Two bosons on a ring with two barriers

Two bosons (ħ = m = 1) move in the continuum on a ring of circumference 12, with −6 ≤ x ≤ 6, in the potential v(x) = 2χ[−1.25, −0.75] + 0.5χ[0.5, 1.5], where χ is 1 on its interval and 0 elsewhere. They have the softened dipolar repulsion w(r) = 0.5/(r² + 1)^(3/2) along the chord r = (12/π)|sin(πΔx/12)|. E is the lowest level without flux. What does a flux Φ of half a quantum do?

Bounds, including those on w and one-particle levels, are rounded outwards (lower ones down, upper ones up). Tabulated gaps come from the printed numbers.

The lowest one-particle levels are:
Φ | orbital | free wavenumber | energy to first order in v | certified at least
0 | 1 | 0 | 0 + 0.125 | 0.039
0 | 2, 3 | ±(1/6)π | 0.137 + 0.125 ± 0.071 | 0.170, 0.312
0 | 4, 5 | ±(1/3)π | 0.548 + 0.125 ± 0.069 | 0.625, 0.700
½ | 1, 2 | ±(1/12)π | 0.034 + 0.125 ± 0.110 | 0.042, 0.151
Dropping w gives E ≥ 2 × 0.039 = 0.078, and w ≥ w(12/π) ≥ 0.008 raises that to 0.086.

A preliminary trial state gives E ≤ 0.17. Bazley's inequality w ≥ P[P(w + c)⁻¹P]⁻¹P − c holds for any projection P and shift c > 0. If P keeps the orbital products with energy under the cutoff 0.17 + c, all others stay at or above 0.17, and a finite matrix gives the bound. For the orbitals (1,1) alone, ⟨w⟩ ≈ 0.125 would become 1/16.55 − 0.02 ≈ 0.040 at c = 0.02. The cutoff 0.19 keeps one state and gives 0.118. The final trial state's main configurations in the first eight orbitals have these uncertified weights.
orbitals | energy | in that matrix's lowest state | in the final trial state
(1,1) | 2 × 0.039 = 0.078 | 1.0000 | 0.9058
(2,2) | 2 × 0.170 = 0.340 | left out | 0.0570
(1,3) | 0.039 + 0.312 = 0.351 | left out | 0.0294
(3,3) | 2 × 0.312 = 0.624 | left out | 0.0044
(2,4) | 0.170 + 0.625 = 0.795 | left out | 0.0007
(2,5) | 0.170 + 0.700 = 0.870 | left out | 0.0005
(4,4) | 2 × 0.625 = 1.250 | left out | 0.0004
all others | – | under 0.0005 | 0.0018

Rayleigh–Ritz gives upper bounds, and gaps are relative to w's effect, 0.0894.
c | cutoff | states | lower | upper | gap | time
0.02 | 0.19 | 1 | 0.118 | 0.204 | 96% | 90 ms
0.3 | 0.47 | 4 | 0.159 | 0.174 | 17% | 90 ms
1 | 1.17 | 12 | 0.1662 | 0.1692 | 3.4% | 90 ms
3 | 3.17 | 38 | 0.16731 | 0.16757 | 0.29% | 0.095 s
10 | 10.17 | 119 | 0.167406 | 0.167423 | 0.019% | 0.13 s
At the fixed cutoff 3.17, c = 0.15 gives 0.16524, c = 1.5 gives 0.16710, c = 3 gives 0.16731 and c = 3.3 gives only the omitted states' 3.17 − 3.3 = −0.13. Altogether 0.167406 ≤ E ≤ 0.167423. Even without w, the enclosures of the orbital energies would leave a gap of 5.6×10⁻⁶.

The same method encloses the other state.
state | bound without w | main orbitals and weight | lower | upper | minus E
lowest level at Φ = ½ | 0.084 | (1,1), 89% | 0.180401 | 0.180414 | [0.012978, 0.013008]
The flux raises the ground state by between 0.012978 and 0.013008.

Other repulsions give:
w | ground state at Φ = 0 | at Φ = ½ | shift
0.05/(r² + 1)^(3/2) | [0.09048, 0.09050] | [0.09856, 0.09857] | [0.00806, 0.00809]
0.125/(r² + 1)^(3/2) | [0.10711, 0.10712] | [0.11618, 0.11619] | [0.00906, 0.00908]
0.25/(r² + 1)^(3/2) | [0.13106, 0.13108] | [0.14168, 0.14169] | [0.01060, 0.01063]
0.75/(r² + 1)^(3/2) | [0.19304, 0.19306] | [0.20745, 0.20747] | [0.01439, 0.01443]